Free energy of the Ising ferromagnet on the medial martini lattice with two types of bond

The infinite medial martini lattice has sites A to F in each cell (x,y). With a bare letter meaning cell 0, the bonds of type 1 are the translates of A–B, A–C, B–C, B–D, B–E, C–D, C–F, D–E and D–F; those of type 2 are the translates of A–E(1,−1), A–F(0,−1) and E–F(−1,0). Each site has a spin + or −, and δᵢⱼ is 1 for equal spins and 0 otherwise. The Boltzmann weight has a factor 3^δᵢⱼ for each bond of type 1 and (3/2)^δᵢⱼ for each bond of type 2. Up to a shift of the energy's zero, that is H = −ΣJσᵢσⱼ with βJ₁ = 0.549 and βJ₂ = 0.203. Z sums these weights on a box of N sites with free boundaries. Bound p = lim (ln Z)/N, which is −βf per site.

Bounds are rounded outwards (lower ones down, upper ones up). Gaps and percentages come from the printed numbers.

Give the states +, − independent probabilities (1/17, 16/17) on A, E and F; (1/49, 48/49) on B, C and D. By Gibbs–Bogoliubov, p is at least any state's entropy plus its mean log weight, here 0.1617 + 1.4032 ln 3 + 0.4446 ln(3/2), so p ≥ 1.8835.

Order the sites by y, then x, then letter, and write the weight as a product of one factor W per site, which depends on that site and on a few earlier ones, its shield. Summing over the last site turns its W into a number R(shield), and so on backwards, so each site multiplies Z by between min R and max R. Moving a positive factor from some sites in one W to their translates in another leaves p unchanged, and can make R more even. Each site is numbered 0, and its shield 1, 2, … is the first k of its list, but always includes those before the semicolon, with which it interacts.
A: E(1,−1), F(0,−1); F(−1,0), E(2,−1), F(1,−1), E(3,−1), F(2,−1), E(−1,0), F(−2,0), E(4,−1)
B: A; F(−1,0), E(2,−1), F(1,−1), E(−1,0), F(−2,0), E(3,−1), F(2,−1), E(−2,0), F(−3,0)
C: B, A; F(−1,0), E(2,−1), F(1,−1), E(3,−1), F(2,−1), E(−1,0), F(−2,0), E(4,−1)
D: C, B; F(−1,0), E(2,−1), F(1,−1), E(3,−1), F(2,−1), E(−1,0), F(−2,0), E(4,−1)
E: D, B, F(−1,0); E(−1,0), F(−2,0), C, E(−2,0), F(−3,0), E(2,−1), F(1,−1)
F: D, C; E(2,−1), F(1,−1), E(3,−1), F(2,−1), E, F(−1,0), E(4,−1), F(3,−1)
Shield states are listed up to reversing all spins.

With nothing moved, only the sites that interact with site 0 matter.
A: W = (3/2)^(δ₀₁ + δ₀₂), so R(++) = 9/4 + 1 = 13/4, R(+−) = 2×3/2 = 3.
B: W = 3^δ₀₁, and R = 3 + 1 = 4 always.
C: W = 3^(δ₀₁ + δ₀₂), so R(++) = 9 + 1 = 10, R(+−) = 2×3 = 6.
D: W = 3^(δ₀₁ + δ₀₂), so R(++) = 9 + 1 = 10, R(+−) = 2×3 = 6.
E: W = 3^(δ₀₁ + δ₀₂) · (3/2)^δ₀₃, so R(+++) = 27/2 + 1 = 29/2, R(++−) = 9 + 3/2 = 21/2, R(+−+) = R(+−−) = 9/2 + 3 = 15/2.
F: W = 3^(δ₀₁ + δ₀₂), so R(++) = 9 + 1 = 10, R(+−) = 2×3 = 6.
Hence 3 × 4 × 6 × 6 × 15/2 × 6 ≤ e^(6p) ≤ 13/4 × 4 × 10 × 10 × 29/2 × 10, and 1.645 ≤ p ≤ 2.025.

At k = 1, move factors from 1,2 of C to 0,1 of B; 1,2 of D to 0,1 of C; 1,2 of E to 0,2 of D and 1,2 of F to 0,1 of D.
A: W = (3/2)^(δ₀₁ + δ₀₂), so R(++) = 9/4 + 1 = 13/4, R(+−) = 2×3/2 = 3.
B: W = 3^δ₀₁ · (9/4)^δ₀₁, and R = 27/4 + 1 = 31/4 always.
C: W = 3^(δ₀₁ + δ₀₂) · (4/9)^δ₁₂ · (5/2)^δ₀₁, so R(++) = 10 + 4/9 = 94/9, R(+−) = 15/2 + 3 = 21/2.
D: W = 3^(δ₀₁ + δ₀₂) · (2/5)^δ₁₂ · (8/5)^δ₀₂ · (5/3)^δ₀₁, so R(++) = 48/5 + 2/5 = 10, R(+−) = 5 + 24/5 = 49/5.
E: W = 3^(δ₀₁ + δ₀₂) · (3/2)^δ₀₃ · (5/8)^δ₁₂, so R(+++) = 135/16 + 5/8 = 145/16, R(++−) = 45/8 + 15/16 = 105/16, R(+−+) = R(+−−) = 9/2 + 3 = 15/2.
F: W = 3^(δ₀₁ + δ₀₂) · (3/5)^δ₁₂, and R = 27/5 + 3/5 = 6 always.
Hence 3 × 31/4 × 94/9 × 49/5 × 105/16 × 6 ≤ e^(6p) ≤ 13/4 × 31/4 × 21/2 × 10 × 145/16 × 6, and 1.907 ≤ p ≤ 1.980.

At k = 3, move factors from 1,2 of B to 0,3 of A; 1,2 of C to 0,1 of B; 1,3 of C to 0,2 of B; 2,3 of D to 0,2 of B; 1,2 of D to 0,1 of C; 1,3 of D to 0,3 of C; 2,3 of E to 0,2 of B; 1,2 of E to 0,2 of D; 1,3 of E to 0,3 of D and 1,2 of F to 0,1 of D.
A: W = (3/2)^(δ₀₁ + δ₀₂) · (21/17)^δ₀₃, so R(+++) = 189/68 + 1 = 257/68, R(++−) = 9/4 + 21/17 = 237/68, R(+−+) = R(+−−) = 63/34 + 3/2 = 57/17.
B: W = 3^δ₀₁ · (17/21)^δ₁₂ · (9/4)^δ₀₁ · (20/19)^δ₀₂ · (14/13)^δ₀₂ · (20/17)^δ₀₂, so R(+++) = R(++−) = 7.287 + 0.810 = 8.097, R(+−+) = R(+−−) = 6.750 + 1.334 = 8.084.
C: W = 3^(δ₀₁ + δ₀₂) · (4/9)^δ₁₂ · (19/20)^δ₁₃ · (18/7)^δ₀₁ · (14/13)^δ₀₃, so R(+++) = 684/65 + 19/45 = 6403/585, R(++−) = 72/7 + 56/117 = 8816/819, R(+−+) = 513/65 + 57/20 = 2793/260, R(+−−) = 54/7 + 42/13 = 996/91.
D: W = 3^(δ₀₁ + δ₀₂) · (13/14)^(δ₁₃ + δ₂₃) · (7/18)^δ₁₂ · (23/14)^δ₀₂ · (20/17)^δ₀₃ · (5/3)^δ₀₁, so R(+++) = 9.72 + 0.34 = 10.06, R(++−) = 9.58 + 0.46 = 10.04, R(+−+) = 5.46 + 4.58 = 10.04, R(+−−) = 4.643 + 5.384 ≈ 10.03.
E: W = 3^(δ₀₁ + δ₀₂) · (3/2)^δ₀₃ · (17/20)^(δ₁₃ + δ₂₃) · (14/23)^δ₁₂, so R(+++) = 5.937 + 0.440 = 6.377, R(++−) = 5.478 + 0.913 = 6.391, R(+−+) = R(+−−) = 3.825 + 2.550 = 6.375.
F: W = 3^(δ₀₁ + δ₀₂) · (3/5)^δ₁₂, and R = 27/5 + 3/5 = 6 always.
Hence, rounding outwards, 57/17 × 8.083 × 2793/260 × 10.02 × 6.375 × 6 ≤ e^(6p) ≤ 257/68 × 8.097 × 6403/585 × 10.06 × 6.392 × 6, and 1.937 ≤ p ≤ 1.962.

Next, arbitrary moved factors are optimized for each side separately, the lower one by a local search. The upper bound is then the Markov entropy decomposition, which replaces the entropy per site by that of a site given its shield. Gaps are relative to Δ = p − 1.6185, the gain over uniformly random states, which is 0.330 at the midpoint of the best bounds.
k | shield states | p ≥ | p ≤ | gap/Δ | time
1 | 13 | 1.929 | 1.976 | 14% | 0.1 s
2 | 14 | 1.930 | 1.973 | 13% | 0.1 s
3 | 24 | 1.942 | 1.954 | 3.6% | 0.2 s
4 | 48 | 1.9442 | 1.9523 | 2.5% | 0.2 s
6 | 192 | 1.9469 | 1.9493 | 0.73% | 0.3 s
8 | 768 | 1.94790 | 1.94885 | 0.29% | 3 s
10 | 3,072 | 1.94818 | 1.94852 | 0.10% | 10 s

The Bethe approximation, 1.8931, lies 17% of Δ below the best lower bound. At k = 6, the upper bound is 2.025 with nothing moved, no better with one-site factors, 1.9494 with pairs, no better with triples and 1.9493 with four-site factors, as with all factors.

The local distribution that attains the k = 10 upper bound has, uncertified, ⟨δᵢⱼ⟩ = 0.892 on type 1 and ⟨δᵢⱼ⟩ = 0.630 on type 2, against 0.935 and 0.889 in the product state. With the weight (3/2)^(δᵢⱼ) changed to w^(δᵢⱼ), the bounds on p are these.
w | product state ≥ | k = 6 ≥ | k = 6 ≤
8/7 | 1.765 | 1.869523 | 1.869594
5/4 | 1.803 | 1.89396 | 1.89432
4/3 | 1.831 | 1.91221 | 1.91301
3/2 | 1.883 | 1.9469 | 1.9493
5/3 | 1.931 | 1.9794 | 1.9844
2 | 2.015 | 2.041 | 2.052
3 | 2.210 | 2.2177 | 2.2258